Hydrogen in a spherical cavity with a harmonic potential: Temple and Lehmann bounds

In atomic units, H = −½∇² − 1/r + 32r² acts in the 3D continuum region r < 0.5, with ψ = 0 at r = 0.5. Enclose E, the second level with ℓ = 0. Levels are counted within that sector.

Bounds, including intermediate ones, are rounded outwards (lower ones down, upper ones up). Gaps and percentages come from the printed numbers.

If E < ρ ≤ E₃, the third level, then (H − E)(H − ρ) ≥ 0. That gives Temple's E ≥ ⟨H⟩ − variance/(ρ − ⟨H⟩) whenever ⟨H⟩ < ρ. The term 32r² is at least 0. Removing the wall at r = 0.5 lowers every level, to the Coulomb level n = 3, so E₃ ≥ −1²/(2·3²) ≥ −0.05556. A share 0.053 of the kinetic energy holds −1/r above its level n = 1, −0.5/0.053. The other 0.947 sees the empty cavity, whose third level exceeds 177.6, so E₃ ≥ 0.947·177.6 − 0.5/0.053 ≥ 158.7. The tangent 1/r ≤ (3/32)/r² + 8/3 turns the empty cavity's Bessel order 1/2 into 1/4. That function's third positive zero exceeds 9.042, so E₃ ≥ 9.042²/0.5 − 8/3 ≥ 160.8. Rounding down, take ρ = 160.

Put r = ½x and write the radial function as f(x). On 0 < x < 1,
  Hf = [−2x f″ − 4f′ − (2 − 8x³)f]/x.
The measure is x² dx, and f needs f(1) = 0. The first four basis functions are
  f₁ = 1 − x,  Hf₁ = 2/x + 2 + 8x² − 8x³
  f₂ = x − x²,  Hf₂ = −4/x + 10 + 2x + 8x³ − 8x⁴
  f₃ = x² − x³,  Hf₃ = −12 + 22x + 2x² + 8x⁴ − 8x⁵
  f₄ = x³ − x⁴,  Hf₄ = −24x + 38x² + 2x³ + 8x⁵ − 8x⁶
i, j | ⟨fᵢ, fⱼ⟩ | ⟨fᵢ, Hfⱼ⟩ | ⟨Hfᵢ, Hfⱼ⟩
1, 1 | 1/30 | 121/210 | 772/63
1, 2 | 1/60 | 11/35 | 601/63
2, 2 | 1/105 | 167/630 | 59518/3465
1, 3 | 1/105 | 25/126 | 33052/3465
2, 3 | 1/168 | 64/315 | 59593/3465
3, 3 | 1/252 | 487/2772 | 183140/9009
1, 4 | 1/168 | 43/315 | 32401/3465
2, 4 | 1/252 | 2171/13860 | 771842/45045
3, 4 | 1/360 | 1019/6930 | 218809/10010
4, 4 | 1/495 | 7853/60060 | 223115/9009

The 2×2 secular equation 21ε² − 2036ε + 28556 = 0 has roots 17.010 and 79.943 (rounded up), so E ≤ 79.943. Lehmann's vector, which maximizes the Temple bound, is near
  f = 12f₁ − 25f₂ = 12 − 37x + 25x²,
  Hf = 124/x − 226 − 50x + 96x² − 296x³ + 200x⁴,
with ⟨H⟩ = 37847/474 ≈ 79.8 and variance 2631. Subtracting 2631/80.2 ≈ 32.8 gives E ≥ 47.0.
The 3×3 secular equation ε³ − 294.7576ε² + 20466.91ε − 266143.1 ≈ 0 has roots 16.866, 79.567 and 198.33 (rounded up), so E ≤ 79.567. Lehmann's vector is near
  f = 6f₁ − 14f₂ + 3f₃ = 6 − 20x + 17x² − 3x³,
  Hf = 68/x − 164 + 38x + 54x² − 160x³ + 136x⁴ − 24x⁵,
with ⟨H⟩ = 160163/2013 ≈ 79.6 and variance 2530. Subtracting 2530/80.4 ≈ 31.5 gives E ≥ 48.1.
The 4×4 secular equation ε⁴ − 682.629ε³ + 133363ε² − 7.90925e6 ε + 9.86343e7 ≈ 0 has roots 16.861, 75.325, 197.79 and 392.66 (rounded up), so E ≤ 75.325. Lehmann's vector is near
  f = 5f₁ + 4f₂ − 44f₃ + 30f₄ = 5 − x − 48x² + 74x³ − 30x⁴,
  Hf = −6/x + 578 − 1680x + 1092x² + 52x³ − 384x⁴ + 592x⁵ − 240x⁶,
with ⟨H⟩ = 1852043/24518 ≈ 75.5381 and variance 51.45. Subtracting 51.45/84.46 ≈ 0.6092 gives E ≥ 74.928.

More polynomials close the gap, which is given relative to Δ = E₃ − E ≈ 98.0:
functions | Ritz upper | Temple with Ritz's vector | Lehmann lower | gap/Δ | seconds
2 | 80 | 47 | 47 | 0.34 | 0.002
3 | 80 | 48 | 48 | 0.33 | 0.003
4 | 75.33 | 74.21 | 74.97 | 0.0037 | 0.004
5 | 75.30 | 74.48 | 75.01 | 0.0030 | 0.006
7 | 75.2626 | 75.2579 | 75.2609 | 1.7e-5 | 0.01
9 | 75.2624970 | 75.2624885 | 75.2624943 | 2.8e-8 | 0.01

The lower bound that each floor gives, with four functions (the last is min Hψ/ψ for a polynomial with two nodes):
floor | ρ | Lehmann
free atom | −0.05556 | no bound
shared kinetic energy | 158.7 | 74.968
inverse-square tangent | 160.8 | 74.980
local energy | 173.2 | 75.042
At ρ = 160, raising the lower bound from 74.97 to 75.2624943 closes 81% of the 4-function gap.

Local-energy bounds on the lowest level at four values of ℓ:
ℓ | lower | upper
0 | 16.860 | 16.861
1 | 39.585 | 39.586
2 | 66.626 | 66.627
3 | 98.492 | 98.493
So E lies above the lowest levels of ℓ = 0, 1 and 2, and below every level of ℓ = 3.